The hyperfine ground state of a manganese ion with 41 nuclei

A spin 5/2, S₁, has H = Σ A S₁·I (model values, MHz) with 1 × ⁵⁵Mn (I = 5/2, A = 24), 12 × ³⁵Cl (I = 3/2, A = 15), 12 × ¹⁹F (I = 1/2, A = 10), 12 × ¹H (I = 1/2, A = 4) and 4 × ¹⁴N (I = 1, A = 3). Bound the lowest energy E₀.

Bounds are rounded outwards (lower ones down, upper ones up), term by term in the sums for δ. Errors come from the printed bounds.

E₀ is at least the sum of the minima of H's parts, and for spins a ≤ b a dot product lies between −a(b+1) and ab. Nucleus by nucleus, E₀ ≥ −24×(5/2)×(5/2 + 1) − 12×15×(3/2)×(5/2 + 1) − 12×10×(1/2)×(5/2 + 1) − 12×4×(1/2)×(5/2 + 1) − 4×3×1×(5/2 + 1) = −1491.

Call the groups' total spins S₂ to S₆. A star of bonds has no sign problem, so by Perron–Frobenius the ground state has each at its largest size, K = 5/2 for S₂, 12×3/2 = 18 for S₃, 12×1/2 = 6 for S₄, 12×1/2 = 6 for S₅ and 4×1 = 4 for S₆. Lieb–Mattis gives its total spin, S = |5/2 + 18 + 6 + 6 + 4 − 5/2| = 34. The collinear state gives E₀ ≤ −(5/2)×(24×5/2 + 15×18 + 10×6 + 4×6 + 3×4) = −1065, and group by group E₀ ≥ −24×(5/2)×(5/2 + 1) − 15×(5/2)×(18 + 1) − 10×(5/2)×(6 + 1) − 4×(5/2)×(6 + 1) − 3×(5/2)×(4 + 1) = −1205.

Slice the couplings into nested layers, each with one coupling to a sum of spins S(…):
  9 S₁·S₂ ≥ −9×(5/2)×(5/2 + 1) = −78.75
  5 S₁·S(2,3) ≥ −5×(5/2)×(41/2 + 1) = −268.75
  6 S₁·S(2,3,4) ≥ −6×(5/2)×(53/2 + 1) = −412.5
  S₁·S(2,3,4,5) ≥ −1×(5/2)×(65/2 + 1) = −83.75
  3 S₁·S(2…6) ≥ −3×(5/2)×(73/2 + 1) = −281.25
So E₀ ≥ −1125.

Split S₁ into 5 spins 1/2, and minimize each alone. For spin 1/2 and A > 0 the ground state has every group up and the central spin down, mixed with single flip-flops. Its energy is −ΣAK/2 − δ, where the secular equation reads δ = Σ A²K/(2ΣAK + 2δ − A). Here 2ΣAK = 852 and A²K = 24²×5/2 = 1440, 15²×18 = 4050, 10²×6 = 600, 4²×6 = 96, 3²×4 = 36. The right side falls with δ, so upper and lower bounds alternate, starting from half the largest A:
  δ ≤ 12 gives δ ≥ 1440/852 + 4050/861 + 600/866 + 96/872 + 36/873 ≥ 1.69 + 4.703 + 0.692 + 0.11 + 0.041 = 7.236
  δ ≥ 7.236 gives δ ≤ 1440/842.472 + 4050/851.472 + 600/856.472 + 96/862.472 + 36/863.472 ≤ 1.71 + 4.757 + 0.701 + 0.112 + 0.042 = 7.322
  δ ≤ 7.322 gives δ ≥ 1440/842.644 + 4050/851.644 + 600/856.644 + 96/862.644 + 36/863.644 ≥ 1.7089 + 4.7555 + 0.7004 + 0.1112 + 0.0416 = 7.3176
  δ ≥ 7.3176 gives δ ≤ 1440/842.6352 + 4050/851.6352 + 600/856.6352 + 96/862.6352 + 36/863.6352 ≤ 1.709 + 4.7556 + 0.7005 + 0.1113 + 0.0417 = 7.3181
So E₀ ≥ −5×(852/4 + 7.3181) = −1101.5905.

From above, couple spins of sizes a and b to c (a ⊗ b → c), step by step. In a coupled state Sᵢ acts as gᵢS(X) (projection theorem), with g = 1 at first. Joining X to Y adds the energy G times the product S(X)·S(Y), where G = Σ A gᵢgⱼ over the bonds between them:
  Align S(2,3,4) to 53/2: g = 5/53 for spin 5/2, 12/53 for spin 6 and 36/53 for spin 18.
  Align S(5,6) to 10: g = 2/5 for spin 4 and 3/5 for spin 6.
  S₁ with S(2,3,4), 5/2 ⊗ 53/2 → 24: product (600 − 8.75 − 728.75)/2 = −68.75, G = 24×(5/53) + 15×(36/53) + 10×(12/53) = 780/53, energy −53625/53; g scales by (8.75 − 68.75)/600 = −1/10 and 11/10.
  S(1,2,3,4) with S(5,6), 24 ⊗ 10 → 34: product (1190 − 600 − 110)/2 = 240, G = 4×(−1/10)×(3/5) + 3×(−1/10)×(2/5) = −0.36, energy −86.4.
So E₀ ≤ −53625/53 − 86.4 < −1098.1, with S = 34.

Diagonalizing 252 states certifies −1101.28 ≤ E₀ ≤ −1101.27 MHz. Measured from the upper end, and relative to the 36.27 that it gains below the collinear state, the errors are 1075% for nuclei, 286% for groups, 65% for layers, 0.88% for δ and 8.7% for the coupled state. At total Sᶻ = 34, ⟨Sᶻ⟩ ≈ −2.411 for S₁, 2.481 for S₂, 17.941 for S₃, 5.991 for S₄, 5.998 for S₅ and 3.999 for S₆, which add up to it apart from rounding.